The monomer–dimer gas on a three-dimensional net with coordination 5 and 6

The infinite net has sites A, B and C in each cell (r₁,r₂,r₃). The bonds are A–A(1,0,0), A–B(0,−1,0), A–C, A–C(0,0,−1), B–B(1,0,0), B–B(0,0,1), B–C, C–C(0,0,1) and their translates, where a bare letter means cell 0. Dimers cover bonds, no two sharing a site, with activity z = 1. Bound the pressure p = lim (ln Z)/N per site.

Bounds are rounded outwards (lower ones down, upper ones up). Gaps and percentages come from the printed numbers.

By Heilmann–Lieb the matching polynomial's roots are real, with squares x ≤ 4(6 − 1) = 20. So p is the mean of g(x) = ½ ln(1 + x), whose derivatives alternate in sign. By Godsil, ⟨xᵏ⟩ counts closed walks of length 2k on the tree of self-avoiding paths.

From A, the paths of 1, 2, … steps number 5, 21, 90, 388, 1668, and the closed walks of 2, 4, … steps 5, 5² + 4×4 + 5 = 46, 5³ + 2×5×21 + 4×4² + 5² + 90 = 514, then 6362 and 84034.
From B, the paths of 1, 2, … steps number 6, 28, 124, 518, 2168, and the closed walks of 2, 4, … steps 6, 6² + 2×4 + 4×5 = 64, 6³ + 2×6×28 + 2×4² + 4×5² + 124 = 808, then 11054 and 158482.
From C, the paths of 1, 2, … steps number 5, 21, 88, 384, 1656, and the closed walks of 2, 4, … steps 5, 5² + 4×4 + 5 = 46, 5³ + 2×5×21 + 4×4² + 5² + 88 = 512, then 6308 and 82980.
With one ring of 3 bonds per cell, the mean first departs from that on the tree of all non-reversing paths at k = 3: 1840/3 − 6×1/3 = 1834/3.

For k = 0, 1, …, the moments mₖ = ⟨xᵏ⟩ begin 1, 16/3, 52, 1834/3, 7908, 325496/3, 1549390, 22774566. The means of (20 − x)xᵏ begin 44/3, 164/3, 1286/3, 12956/3, 148984/3, 1861750/3.

A Gauss, Radau or Lobatto rule replaces the spectrum by a few weighted nodes with the same moments up to order K, fixing none, one or both ends of x's range as nodes. The others are the roots of a polynomial that is orthogonal under the weight which vanishes at those ends. The rule integrates a Hermite interpolant of g, whose remainder has one sign, so rules with a node at 0 give lower bounds and the others upper bounds.
K = 1: Lobatto gives (11/15) g(0) + (4/15) g(20), so p ≥ 0.405.
   Gauss gives g(16/3), so p ≤ 0.923.
K = 2: Radau gives (53/117) g(0) + (64/117) g(39/4), so p ≥ 0.649.
   Radau gives (484/537) g(41/11) + (53/537) g(20) ≈ 0.7000 + 0.1502, so p ≤ 0.851.
K = 3: Lobatto gives 0.38476 g(0) + 0.57338 g(643/82) + 0.041859 g(20) ≈ 0 + 0.6248 + 0.0637, so p ≥ 0.688.
   Gauss, from the roots of 106x² − 1503x + 2504, gives 0.6701 g(1.928) + 0.3299 g(12.25) ≈ 0.3600 + 0.4262, so p ≤ 0.787.
K = 4: Radau, from the roots of 1252x² − 23370x + 84347, gives 0.2942 g(0) + 0.4941 g(4.891) + 0.2117 g(13.78) ≈ 0 + 0.438 + 0.285, so p ≥ 0.723.
   Radau, from the roots of 2474x² − 29930x + 39249, gives 0.5984 g(1.496) + 0.38234 g(10.60) + 0.019222 g(20) ≈ 0.274 + 0.469 + 0.029, so p ≤ 0.772.
K = 5: Lobatto, from the roots of 16821x² − 277570x + 847696, gives 0.26364 g(0) + 0.46465 g(4.046) + 0.26256 g(12.46) + 0.0091531 g(20) ≈ 0 + 0.376 + 0.341 + 0.014, so p ≥ 0.731.
   Gauss, from the roots of 74433x³ − 1718870x² + 9686508x − 7783510, gives 0.4838 g(0.9604) + 0.37253 g(7.381) + 0.14365 g(14.75) ≈ 0.163 + 0.396 + 0.198, so p ≤ 0.757.

Gaps are relative to the last row's midpoint, p ≈ 0.746, and some odd K are skipped.
K | p ≥ | p ≤ | gap/p
6 | 0.739 | 0.754 | 2.0%
7 | 0.7415 | 0.7491 | 1.0%
8 | 0.7438 | 0.7480 | 0.56%
10 | 0.7450 | 0.7465 | 0.20%
12 | 0.74548 | 0.74593 | 0.060%
These rules and 12 exact moments took 5 s. The Mayer series begins 8/3 − 13 + 917/9 − 1977/2 ≈ −896.9, with growing terms. Over a range of z, K = 8 gives:
z | p ≥ | p ≤
1/4 | 0.357125 | 0.357191
1/2 | 0.53176 | 0.53248
1 | 0.7438 | 0.7480
2 | 0.985 | 1.000
4 | 1.246 | 1.284
10 | 1.608 | 1.695

The covered share of the sites is ρ = ⟨zx/(1 + zx)⟩. Its derivatives in x alternate too, and the rules without the top node are Padé approximants. These are the first few.
ρ ≤ 16z/(3 + 16z) ≤ 0.8422
ρ ≥ 64z/(12 + 117z) ≥ 0.4961
ρ ≤ (1696z + 7512z²)/(318 + 4509z + 7512z²) ≤ 0.7463
ρ ≥ (20032z + 178608z²)/(3756 + 70110z + 253041z²) ≥ 0.6076
ρ ≤ (1190928z + 15890372z² + 23350530z³)/(223299 + 5156610z + 29059524z² + 23350530z³) ≤ 0.6997
K = 12 gives 0.6655 ≤ ρ ≤ 0.6683. The Bethe approximation, which ignores rings, gives p ≈ 0.74663, and that lies 0.094% of p above the upper bound.